Six quantum particles joined as a network of 7 bonds: bounds from springs

Six distinguishable particles of mass 1 move in the three-dimensional continuum at zero total momentum. They are bonded along 12, 25, 26, 34, 35, 36, 56, and H = Σpᵢ²/2mᵢ + Σ_bonds v(r), with ħ = 1. Bound the ground-state energy E for v = √r and v = r⁶.

Bounds are rounded outwards (lower ones down, upper ones up), and the constants in their formulas in the safe direction; error margins can move even an exact value by one in its last digit. Percentages come from the printed numbers.

If the kinetic energy is at least Σap², with each p conjugate to its bond, then E is at least the sum of the lowest levels e(a) of ap² + v. The naive split divides each particle's 1/2m equally among its bonds. Any springs kr²/2 on the bonds give a split that wastes nothing: if their ground state has ⟨r²⟩ = (3/2)D on a bond, then a = kD²/2 and p = Σₗ⟨rₗ·r⟩pₗ/⟨r²⟩ (optimized Hall–Post). In the tables D, a and e are rounded down in turn, and sums count each bond of a row. For k = 1 the normal modes' z = ω² solve (z − 4)(z² − 4z + 2)(z² − 6z + 6) = 0, and are 0.586, 1.27, 3.41, 4, 4.73, so Σω = ΣD ≈ 7.914.
bonds | naive a | D | a
12, 34 | 1/2 + 1/6 = 2/3 | 1.32716 | 0.88067
25, 26, 35, 36 | 1/6 + 1/6 = 1/3 | 1.06503 | 0.56714
56 | 1/6 + 1/6 = 1/3 | 0.99999 | 0.49999

For v = √r, scaling gives e(a) ≥ 1.83339 a^(1/5). The best springs obey k ∝ 1/D^(3/4), solved by iteration (0.04 s) and rounded.
bond | naive e | e at k = 1 | tuned k | D | a | e
12 (×2) | 1.690 | 1.78738 | 0.73 | 1.54063 | 0.86634 | 1.78152
25 (×4) | 1.471 | 1.63678 | 0.94 | 1.09973 | 0.56842 | 1.63752
56 | 1.471 | 1.59605 | 1 | 1.01534 | 0.51545 | 1.60580
Summing over bonds gives E ≥ 10.735 (naive), 11.71793 (k = 1) and 11.71892 (tuned k). Parabolas α + 0.2 kr²/2 that touch v lie above it, so envelope theory gives Σα + (3/2)Σω ≤ 7.436 + 11.100 × √0.2, and E ≤ 12.401. A Gaussian with variances sD has ⟨H⟩ ≤ 2.7749/s + 9.0377 s^(1/4), so E ≤ 11.772 at s = 1.18. Write it as exp(−ρ²/4s). Any function of this hyperradius ρ sees at most −0.73998∇² + 4.6508 √ρ in 15 dimensions, the operator that reproduces those terms, so E ≤ 11.759. A sum of 50 Gaussians reaches 11.736 (2.6 s).
Thus 11.71892 ≤ E ≤ 11.736. Relative to the best upper bound, the three splits fall short by 8.5%, 0.15% and 0.15%, and the envelope misses by 5.7%. Tuning the springs closes 5% of the gap left at k = 1.

For v = r⁶, scaling gives e(a) ≥ 4.33859 a^(3/4). The best springs obey k ∝ D², solved by iteration (0.04 s) and rounded.
bond | naive e | e at k = 1 | tuned k | D | a | e
12 (×2) | 3.200 | 3.9441 | 1 | 1.33629 | 0.89283 | 3.9849
25 (×4) | 1.903 | 2.8354 | 0.8 | 1.19167 | 0.56803 | 2.8387
56 | 1.903 | 2.5797 | 0.73 | 1.14332 | 0.47712 | 2.4906
Summing over bonds gives E ≥ 15.915 (naive), 21.8095 (k = 1) and 21.8152 (tuned k). Parabolas α + 4.9 kr²/2 that touch v lie below it, so envelope theory gives Σα + (3/2)Σω ≥ −8.098 + 10.980 × √4.9, and E ≥ 16.207. A Gaussian with variances sD has ⟨H⟩ ≤ 2.7453/s + 1368.8 s³, so E ≤ 22.764 at s = 0.161. Functions of its hyperradius see at most −0.73208∇² + 0.28252 ρ⁶ in 15 dimensions, so E ≤ 22.444. A sum of 50 Gaussians reaches 22.037 (3.4 s).
Thus 21.8152 ≤ E ≤ 22.037. Relative to the best upper bound, the three splits fall short by 28%, 1.0% and 1.0%, and the envelope misses by 26%. Tuning the springs closes 3% of the gap left at k = 1.